Whole electrons as constraints: ZnF⁺ as its bond stretches, (8e, 8o)

The bond length is set to r = 1.72, 3.4, 4.3 and 5.5 Å. At each point H is the Coulomb Hamiltonian of 8 electrons in the 8 active orbitals of a ¹A₁ CASSCF/cc-pVDZ solution, with 15 inner orbitals (8 a₁, 1 a₂, 3 b₁, 3 b₂) kept full. This finite model is defined by its integrals in double precision, and its lower bounds say nothing about the continuum.

The active orbitals are rotated to diagonalize their Löwdin population on one side of the bond, A (Zn), assigned to A if that exceeds ½, and made natural within each side. At 5.5 Å, A has orbital 1 of these (C2v labels), where outer means beyond the valence shells:
1 (a₁): Zn 4sσ
2 (a₁): F 2sσ
3 (b₁): F 2pπ
4 (b₂): F 2pπ
5 (a₁): F 2pσ
6 (b₁): outer F pπ
7 (b₂): outer F pπ
8 (a₁): outer F sσ

E(r) is H's lowest singlet eigenvalue, in millihartree (mEh) from −1877.118 hartree, and the stretching energy is E(5.5 Å) − E(1.72 Å). Do the density-matrix lower bounds share out fractions of an electron, and what does it buy to forbid that?

Energy bounds are rounded outwards (lower ones down, upper ones up). The gaps and percentages that follow come from the printed numbers.

⟨H⟩ is linear in the one- and two-electron density matrices (the moments), so its minimum under conditions that every state obeys is a lower bound, here certified in interval arithmetic. The minimizing moments are called the optimum. With annihilators a, occupations n = a†a and their total N, ⟨B†B⟩ ≥ 0 for any linear combination B of monomials aa (D), a†a† (Q) or a†a (G). For aaa (T1) or a†aa (T2), the three-electron terms cancel in ⟨B†B + BB†⟩ ≥ 0. The moments are spin-invariant, and obey the sum rules ⟨X(N − 8)⟩ = ⟨XS_z⟩ = 0 for X = 1 or a†a.

A count K, meaning a sum of occupations with integer coefficients, has integer eigenvalues, so ⟨(K − j)(K − j − 1)⟩ ≥ 0 for every whole j. This cut is linear in the moments. It says that if ⟨K⟩ has the fractional part f, then K's variance is at least f(1 − f), where G only asks for 0.

Full CI gives a numerically exact trial state Ψ, and a stretching energy of 116.135 mEh. Each lower bound below is followed by its gap to the trial energy, as a share of that. N_A counts the active electrons on A, and is listed by its mean and variance (rounded and uncertified).
r | E ≤ | N_A in Ψ | E ≥ by DQG | its N_A | E ≥ by DQG+T1+T2 | its N_A
1.72 Å | −0.358 | 0.749, 0.408 | −8.09 (6.7%) | 0.750, 0.400 | −0.727 (0.32%) | 0.749, 0.408
3.4 Å | 114.948 | 0.999, 0.008 | 105.18 (8.4%) | 0.998, 0.009 | 114.706 (0.21%) | 0.998, 0.007
4.3 Å | 115.959 | 1.000, 0.000 | 106.54 (8.1%) | 1.001, 0.001 | 115.704 (0.22%) | 1.000, 0.000
5.5 Å | 115.777 | 1.000, 0.000 | 106.45 (8.0%) | 1.001, 0.001 | 115.519 (0.22%) | 1.000, 0.000
At 5.5 Å neither optimum clearly breaks the cut for N_A, but other counts can still be too sharp.

At 5.5 Å, Ψ has the leading weights |12221000⟩ 0.984, |12111110⟩ 0.0044, |12021200⟩ 0.0025, |12201020⟩ 0.0025 (digits are occupations), and the mean occupations 1.00, 1.99, 1.99, 1.99, 1.00, 0.01, 0.01, 0.01. The DQG optimum has 1.00, 1.99, 1.97, 1.97, 1.04, 0.01, 0.01, 0.01. A search over coefficients 0 and ±1 now adds, at first one at a time, cuts that are violated by over 0.001 (n with no arrow counts both spins). Each line describes the optimum under the cuts above it, only the first few are shown, and a sum marked ≈ was taken before rounding. From DQG, each line's cut is the best of up to six tried.

From DQG, where E ≥ 106.45:
K = n₂ + n₃ + n₄ + n₅ + n₆↑ + n₇↑ + n₈ − n₁ has the mean 5.9844 and the variance 0.0066, below 0.9844×0.0156 = 0.0154 (in Ψ, 5.9875 and 0.0141). Imposing ⟨(K − 5)(K − 6)⟩ ≥ 0 gives E ≥ 106.63, with 1.9% of the gap closed.
K = n₁↑ + n₂↓ + n₅↑ + n₈↓ − n₂↑ − n₅↓ − n₈↑ has the mean 0.5000 and the variance 0.2430, below 0.5000×0.5000 = 0.2500 (in Ψ, 0.5000 and 0.2576). Imposing ⟨K(K − 1)⟩ ≥ 0 gives E ≥ 106.72, with 2.9% of the gap closed so far.
K = n₁ + n₃ + n₅↑ + n₆ has the mean 3.5001 and the variance 0.2456, below 0.5001×0.4999 = 0.2500 (in Ψ, 3.4998 and 0.2513). Imposing ⟨(K − 3)(K − 4)⟩ ≥ 0 gives E ≥ 106.76, with 3.3% of the gap closed so far.
K = n₂ + n₃ + n₆ + n₈↑ − n₁ has the mean 2.9749 and the variance 0.0194, below 0.9749×0.0251 = 0.0245 (in Ψ, 2.9968 and 0.0040). Imposing ⟨(K − 2)(K − 3)⟩ ≥ 0 gives E ≥ 106.79, with 3.6% of the gap closed so far.

At 3.4 Å, the orbitals are 1 [Zn 4sσ, a₁], 2 [F 2sσ, a₁], 3 [F 2pπ, b₁], 4 [F 2pπ, b₂], 5 [F 2pσ, a₁], 6 [outer F pπ, b₁], 7 [outer F pπ, b₂] and 8 [outer F sσ, a₁], with the first on A. Ψ has the leading weights |12221000⟩ 0.976, |12111110⟩ 0.0044, |02222000⟩ 0.0043, |12021200⟩ 0.0025, and the mean occupations 1.00, 1.99, 1.99, 1.99, 1.00, 0.01, 0.01, 0.01. The DQG optimum has 1.00, 1.99, 1.96, 1.96, 1.04, 0.01, 0.01, 0.01.

From DQG, where E ≥ 105.18:
K = n₂↑ + n₃ + n₆ has the mean 2.9745 and the variance 0.0215, below 0.9745×0.0255 = 0.0248 (in Ψ, 2.9963 and 0.0045). Imposing ⟨(K − 2)(K − 3)⟩ ≥ 0 gives E ≥ 105.22, with 0.4% of the gap closed.
K = n₁↑ + n₄↑ + n₅↑ + n₇↑ − n₅↓ has the mean 1.4893 and the variance 0.2469, below 0.4893×0.5107 = 0.2499 (in Ψ, 1.4991 and 0.2523). Imposing ⟨(K − 1)(K − 2)⟩ ≥ 0 gives E ≥ 105.28, with 1.0% of the gap closed so far.
K = n₂↑ + n₄↑ + n₇↑ has the mean 1.9854 and the variance 0.0130, below 0.9854×0.0146 = 0.0144 (in Ψ, 1.9964 and 0.0040). Imposing ⟨(K − 1)(K − 2)⟩ ≥ 0 gives E ≥ 105.37, with 1.9% of the gap closed so far.
K = n₄ + n₅↑ + n₇ has the mean 2.5012 and the variance 0.2472, below 0.5012×0.4988 = 0.2500 (in Ψ, 2.5007 and 0.2513). Imposing ⟨(K − 2)(K − 3)⟩ ≥ 0 gives E ≥ 105.39, with 2.1% of the gap closed so far.
K = n₂↑ + n₃↑ + n₆↑ has the mean 1.9851 and the variance 0.0133, below 0.9851×0.0149 = 0.0147 (in Ψ, 1.9964 and 0.0040). Imposing ⟨(K − 1)(K − 2)⟩ ≥ 0 gives E ≥ 105.57, with 4.0% of the gap closed so far.

The lower bounds after up to 28 such cuts each (at most 12 a round), with the share of each gap that the cut for N_A alone closes, and that all of them close (– if the search found none violated by over 0.001 at the start, or there was no gap):
r | DQG and cuts | N_A alone | all cuts | DQG+T1+T2 and cuts | N_A alone | all cuts
1.72 Å | −8.09 (6.7%) | – | 0% | −0.727 (0.32%) | – | –
3.4 Å | 105.61 (8.0%) | – | 4.4% | 114.706 (0.21%) | – | –
4.3 Å | 106.96 (7.7%) | – | 4.5% | 115.704 (0.22%) | – | –
5.5 Å | 106.93 (7.6%) | – | 5.1% | 115.519 (0.22%) | – | –

At 5.5 Å, DQG with cuts (10 s, the whole search included) is still looser than DQG+T1+T2 without (4.5 s). In this orbital space the stretching energy is at least 106.45 − (−0.358) = 106.808 mEh by DQG, and at least 115.519 − (−0.358) = 115.877 by DQG+T1+T2.